Moment hierarchy for the transverse-field Ising ferromagnet on the Lieb lattice, h = 1.5

Spins 1/2 with Pauli matrices X, Y, Z sit on the infinite Lieb lattice (a square lattice with an extra site on every bond). Its 2D cell has three sites (A, B1, B2), and B1(0,1) is B1 shifted by (0,1) cells. Each cell's four bonds are equivalent, with J = −1: A–B1, A–B1(0,1), A–B2, A–B2(1,0).
H = Σ J ZᵢZⱼ − h Σ Xᵢ counts each bond once, with h = 1.5. Bound the ground-state energy per site, e.

Bounds and proved ranges are rounded outwards (lower ends down, upper ends up). Gaps and percentages come from the printed numbers.

Let z be the mean of ⟨ZZ⟩ over the bonds and x(A), x(B) those of ⟨X⟩ over each letter's sites. Then e = −(4/3)z − 0.5 x(A) − x(B). Squares give a first bound. Products are symmetrized, so that anticommuting strings cancel, and a string outside H is bounded by ±1.
Call A site 0 and B1, B2, B1(0,1), B2(1,0) sites 1 to 4, with T₁ = Z₀Z₁+Z₀Z₂+Z₀Z₃+Z₀Z₄ and T₂ = X₀. For V = −1.34 + 0.22 T₁ + T₂,
  0 ≤ V² = 1.7956 − 0.5896 T₁ − 2.68 T₂ + 0.0484 T₁² + 0.44 T₁T₂ + T₂².
On average T₁ = 4z, T₂ = x(A), T₁² ≤ 16, T₁T₂ = 0 and T₂² = 1, so −2.3584 z − 2.68 x(A) ≥ −3.57.
Call B1 site 0 and A, A(0,−1) sites 1 to 2, with T₁ = Z₀Z₁+Z₀Z₂ and T₂ = X₀. For V = −1.34 + 0.44 T₁ + T₂,
  0 ≤ V² = 1.7956 − 1.1792 T₁ − 2.68 T₂ + 0.1936 T₁² + 0.88 T₁T₂ + T₂².
On average T₁ = 2z, T₂ = x(B), T₁² ≤ 4, T₁T₂ = 0 and T₂² = 1, so −2.3584 z − 2.68 x(B) ≥ −3.57.
Multiplying by 0.1866 and 25/67 and adding gives e ≥ −1.99826 + R, with the remainder R = −0.01326 z + 0.00009 x(A) (rounded away from zero). Since z ≤ 1 and x(A) ≥ −1, R ≥ −0.01335. So e ≥ −2.0117.

Any state bounds e from above. These repeat a unit along the given cell vectors, perhaps with commuting or disjoint gates on top, so that interval arithmetic can evaluate them on the infinite lattice.
optimized unit | repeated by | e ≤
three unentangled spins | (1,0) (0,1) | −1.7800
three spins with 4 commuting gates exp(−iθSᶻSᶻ), one a bond, in local axes | (1,0) (0,1) | −1.7944
one 12-site cluster | (2,0) (0,2) | −1.7915
one 12-site cluster joined by three 4-site gates | (2,0) (1,−2) | −1.7970

The matrix ⟨P†Q⟩ over any list of operators is positive semidefinite in every state. A ground state averaged over symmetries keeps its energy, so entries can be equated under translations and 8 point operations, and many vanish or coincide by spin symmetries and time reversal. Optimizing over the remaining entries, or moments, is a semidefinite program, whose dual certificate is verified in interval arithmetic. Lists are centred on A and B1, with 1 included, and reach is the sum of an operator's sites' distances from the centre, in bonds. For example, with A, B1, B2, B1(0,1) as sites 0 to 3, the matrix's real part includes
P \ Q | Z₀ | Z₁ | Z₂ | Z₃ | iY₀
Z₀ | 1 | z | z | z | x(A)
Z₁ | z | 1 | ⟨Z₁Z₂⟩ | ⟨Z₁Z₃⟩ | 0
Z₂ | z | ⟨Z₁Z₂⟩ | 1 | ⟨Z₁Z₂⟩ | 0
Z₃ | z | ⟨Z₁Z₃⟩ | ⟨Z₁Z₂⟩ | 1 | 0
iY₀ | x(A) | 0 | 0 | 0 | 1

rung | operators added (how many at each centre) | moments | e ≥ | relative gap to −1.7970 | uncertified z, x(A), x(B) | seconds
1 | X, Y, Z to reach 1 (15+9); H's own bond strings to reach 1 (4+2) | 17 | −1.8899 | 5.2% | 0.64, 0.60, 0.73 | <0.1
2 | X, Y, Z to reach 3 (63+45); H's own bond strings to reach 7 (32+32) | 153 | −1.8369 | 2.2% | 0.65, 0.55, 0.70 | 0.1
3 | other Pauli strings on bonds to reach 3 (64+64) | 443 | −1.8095 | 0.70% | 0.63, 0.55, 0.70 | 0.3
4 | products of spins two steps apart to reach 2 (90+63) | 936 | −1.8063 | 0.52% | 0.63, 0.54, 0.70 | 1
5 | three-spin products to reach 2 (162+27) | 1338 | −1.8049 | 0.44% | 0.63, 0.54, 0.70 | 3
6 | X, Y, Z to reach 7 (267+237); H's own bond strings to reach 11 (72+72); other Pauli strings on bonds to reach 5 (160+112); three-spin products to reach 3 (270+189) | 6687 | −1.7999 | 0.16% | 0.64, 0.52, 0.69 | 110
Three-spin products live on connected triples.

Starting from rung 5's −1.8049, each group of operators is either dropped or extended by one shell, and the extensions' gains were used to choose rung 6:
operators | e ≥ if dropped | next reach (how many) | moments | e ≥ if extended
X, Y, Z | −1.8111 | 4 (87+93) | 1810 | −1.8029
H's own bond strings | −1.8050 | 9 (52+46) | 1608 | −1.8049
other Pauli strings on bonds | −1.8063 | 5 (160+112) | 2320 | −1.8033
products of spins two steps apart | −1.8062 | 4 (198+171) | 2658 | −1.8038
three-spin products | −1.8063 | 3 (270+189) | 1822 | −1.8041
Dropping X, Y, Z costs most, 0.0062 or 78% of that rung's gap. Of the extensions that were run, that of X, Y, Z gains most, 0.002 or 25% of that rung's gap. Adding other Pauli strings on bonds gained 0.0274 at first, but only 0.0014 of that is lost by dropping them now.

Rung 6 raises the −2.0117 worked out above to −1.7999, with a separate certificate that isn't printed. So −1.7999 ≤ e ≤ −1.7970, which is 0.0170 to 0.0199 below the unentangled state's −1.7800. Quantum Monte Carlo on 972 sites at temperature 1/10 gives an uncertified −1.7973 ± 0.0003. Minimizing and maximizing a mean under rung 5 and e ≤ −1.7970 bounds it too.
symmetry-averaged mean | rung 6, uncertified | best trial state | proved range
z | 0.638 | 0.646 | 0.524 to 0.720
x(A) | 0.521 | 0.509 | 0.414 to 0.654
x(B) | 0.689 | 0.681 | 0.610 to 0.783
ZZ on A–A(1,0) (2 steps) | 0.693 | not run | 0.511 to 0.816
ZZ on A–B1(1,0) (3 steps) | 0.587 | not run | 0.425 to 0.699
ZZ on A–B1(0,−1) (3 steps) | 0.585 | not run | 0.418 to 0.701
ZZ on A–A(1,1) (4 steps) | 0.683 | not run | not run
ZZ on A–A(2,0) (4 steps) | 0.679 | not run | not run

At other values of h, rung 5 and a state with commuting gates, its repeating unit and angles chosen afresh for each row, give these bounds, beside the rung's uncertified means:
h | e ≥ | e ≤ | relative gap | z | x(A) | x(B) | ZZ on A–A(1,0)
0 | −1.3334 | −1.3333 | 0.0075% | 1.00 | 0.00 | 0.00 | 1.00
0.5 | −1.3853 | −1.3852 | 0.0072% | 0.96 | 0.13 | 0.25 | 0.98
1 | −1.5407 | −1.5393 | 0.091% | 0.84 | 0.30 | 0.48 | 0.91
2 | −2.1854 | −2.1602 | 1.2% | 0.35 | 0.81 | 0.89 | 0.27
2.5 | −2.6394 | −2.6294 | 0.38% | 0.22 | 0.91 | 0.95 | 0.10
3.5 | −3.5970 | −3.5938 | 0.089% | 0.15 | 0.96 | 0.98 | 0.04